Temple and Schur bounds for Fe₄ as a sulfide-bridged cubane

Sites 1, 2, 3 are Fe²⁺ (s = 2); site 4 is Fe³⁺ (s = 5/2). H = Σ J Sᵢ·Sⱼ over 6 bonds (model values, cm⁻¹):
J = 200 on 2–3
J = 180 on 1–3
J = 150 on 1–2
J = 100 on 1–4, 2–4
J = 70 on 3–4
Bound E(S), the lowest energy of total spin S, and find the ground state's spin.

Bounds are rounded outwards (lower ones down, upper ones up), and the squared elements w and the terms of Schur's sum are rounded up. Errors and differences come from the printed numbers.

With S(…) summing spins, H is H₀ = 150 S₁·S₂ + 180 S(1,2)·S₃ + 100 S(1,2,3)·S₄ plus V = 20 S₂·S₃ − 30 S₃·S₄. If S(1,2) and S(1,2,3) have spins a and b, H₀ has Kambe's levels ε = −15 a(a+1) + 40 b(b+1) + 50 S(S+1) − 1877.5. Piece by piece,
  20 S₂·S₃ ≥ −20×2×(2 + 1) = −120
  −30 S₃·S₄ ≥ −30×2×(5/2) = −150
So V ≥ −120 − 150 = −270.

By Weyl, a sector's nth level is at least its nth ε − 270; ρ is this bound for n = 2. Its first Kambe state has ⟨H⟩ = η ≥ E, where each bond of V adds J × projection factors × the dot product of the groups it joins. V's squared elements w to other states follow from 6j symbols, and only nonzero ones are listed. Temple gives E ≥ η − Σw/(ρ − η) if η < ρ. The Schur complement gives E ≥ L if L < ρ and Σ w/(ε − 270 − L) ≤ η − L.

S = 1/2, 9 multiplets: (a, b) = (4, 2) at ε = −1900, (3, 2) at −1780, (2, 2) at −1690, (4, 3) at −1660, …
  η = −1900 + 20×(1/2)×(−10) − 30×(−2/3)×(−7) = −2140, and ρ = −2050.
  To (3, 2) at −1780: w = 20²×9/7 < 514.3
  To (4, 3) at −1660: w = 30²×25/18 = 1250
  Temple: E ≥ −2140 − 1764.3/90 ≥ −2159.61.
  Schur: L = −2150.77 works, as 514.3/100.77 + 1250/220.77 ≤ 5.104 + 5.663 = 10.767 ≤ 10.77.

S = 3/2, 15 multiplets: (a, b) = (3, 1) at ε = −1790, (4, 2) at −1750, (2, 1) at −1700, (1, 1) at −1640, …
  η = −1790 + 20×(1/2)×(−8) − 30×(−1)×(−7/2) = −1975, and ρ = −2020.
  To (2, 1) at −1700: w = 20²×8/5 = 640
  To (3, 2) at −1630: w = 30²×63/10 = 5670
  Temple fails, as η ≥ ρ.
  Schur: L = −2029.53 works, as 640/59.53 + 5670/129.53 ≤ 10.751 + 43.774 = 54.525 ≤ 54.53.

Diagonalization certifies −2144.9609 ≤ E(1/2) ≤ −2144.9608. Errors from that upper end, relative to η − E ≈ −2140 + 2144.9608 = 4.9608, with Schur and Ritz keeping the lowest Kambe states exactly:
  Weyl: ≥ −2170 (505%)
  Temple: ≥ −2159.61 (295%)
  1 state: ≥ −2150.77 (117%), ≤ −2140 (100%)
  2 states: ≥ −2147.50 (51%), ≤ −2141.70 (66%)
  3 states: ≥ −2147.47 (51%), ≤ −2141.72 (65%)
  5 states: ≥ −2145.009 (0.97%), ≤ −2144.910 (1.0%)
  8 states: ≥ −2144.9609 (<0.01%), ≤ −2144.9608 (<0.01%)
Second-order perturbation theory, −2140 − 514.3/120 − 1250/240 ≈ −2149.49, is too low by 91% of η − E.

For other spins Weyl gives E(5/2) ≥ −1810 from (3, 1), E(7/2) ≥ −1460 from (3, 1), E(9/2) ≥ −970 from (4, 2), and no less for the rest. So S = 1/2 is lowest, by between −2029.53 + 2144.9608 = 115.4308 and −1975 + 2144.9609 = 169.9609 cm⁻¹.